Three bosons in a row of four wells, in one dimension

Three bosons (ħ = m = 1) move in the continuum on the whole line, in the potential v(x) = −6 exp(−(x + 3.75)²/0.5625) − 6 exp(−(x + 0.75)²/0.5625) − 7 exp(−(x − 1.25)²/0.5625) − 6 exp(−(x − 3.75)²/0.5625). They have the Rydberg-dressed repulsion w(r) = 2/[1 + (r/2)⁶]. E is the lowest level, and E′ the second level.

Bounds, including those on v and orbital energies, are rounded outwards (lower ones down, upper ones up). Gaps come from the printed numbers.

Cutting the line at ±7 with Neumann conditions can only lower E, and v ≥ −0.001 outside. With one, two or three particles out there, their repulsion dropped and the rest bounded as below, the energy is at least −8.923 − 0.001 = −8.924, −4.910 − 2 × 0.001 = −4.912 or −3 × 0.001 = −0.003. So a lower bound for |x| < 7 holds on the whole line, up to −8.924.

Inside the cuts, orbitals 1 to 4 have energies of at least −4.910, −4.076, −4.031, −4.025. Dropping w gives E ≥ −3 × 4.910 = −14.730.

A preliminary trial state gives E ≤ −12.46. Bazley's inequality w ≥ P[P(w + c)⁻¹P]⁻¹P − c holds for any projection P and shift c > 0. If P keeps the orbital products with energy under the cutoff −12.46 + 3c, all others stay at or above −12.46, and a finite matrix gives the bound. Projected singly, the pairs in the orbitals (1,1,1), even or odd under exchange, would trade means for harmonic means:
pair | number | ⟨w⟩ | 1/⟨1/(w + 0.05)⟩ − 0.05
(1,1) even | 3 | 1.957 | 1.884
First order is about −14.730 + 3 × 1.957 ≈ −8.859. The cutoff −12.31 keeps ten states and gives −12.697. The best trial state's main configurations in the first eight orbitals have these uncertified weights.
orbitals | energy | in that matrix's lowest state | in the best trial state
(1,3,4) | −4.910 − 4.031 − 4.025 = −12.966 | 0.6985 | 0.6767
(1,3,3) | −4.910 − 2 × 4.031 = −12.972 | 0.1366 | 0.1318
(1,4,4) | −4.910 − 2 × 4.025 = −12.960 | 0.1113 | 0.1063
(1,2,4) | −4.910 − 4.076 − 4.025 = −13.011 | 0.0362 | 0.0387
(1,2,3) | −4.910 − 4.076 − 4.031 = −13.017 | 0.0115 | 0.0102
(2,3,4) | −4.076 − 4.031 − 4.025 = −12.132 | left out | 0.0090
(1,1,4) | −2 × 4.910 − 4.025 = −13.845 | 0.0039 | 0.0070
all others | – | 0.0020 | 0.0203

Rayleigh–Ritz with walls at ±7 gives upper bounds, and gaps are relative to w's effect, 2.26.
c | cutoff | Neumann states | lower | upper | gap | time
0.05 | −12.31 | 10 | −12.70 | −12.40 | 13% | 30 ms
0.7 | −10.36 | 26 | −12.54 | −12.42 | 5.3% | 30 ms
1.5 | −7.96 | 76 | −12.4775 | −12.4690 | 0.38% | 40 ms
3 | −3.46 | 295 | −12.47211 | −12.47118 | 0.041% | 80 ms
5 | 2.54 | 873 | −12.47160 | −12.47143 | 0.0075% | 0.40 s
With fewer states, Neumann cuts at ±4 give −13.771 inside but only −16.110 outside, and walls there give −10.082. Neumann cuts at ±5 give −12.550 inside and −9.329 outside, and walls there give −12.398. Altogether −12.47160 ≤ E ≤ −12.47143.

The same method encloses the other states.
state | bound without w (inside the cuts) | main orbitals and weight | lower | upper | minus E
second level | −13.896 | (1,1,4), 65% | −11.92788 | −11.92771 | [0.54355, 0.54389]
third level | −13.851 | (2,3,4), 54% | −11.846329 | −11.846254 | [0.625101, 0.625346]

Other repulsions give:
w | E | E′ − E
0.2/[1 + (r/2)⁶] | [−14.14497, −14.14496] | [0.49710, 0.49712]
0.5/[1 + (r/2)⁶] | [−13.35129, −13.35126] | [0.06295, 0.06306]
1/[1 + (r/2)⁶] | [−12.86434, −12.86424] | [0.16529, 0.16573]
3/[1 + (r/2)⁶] | [−12.2612, −12.2596] | [0.54688, 0.54940]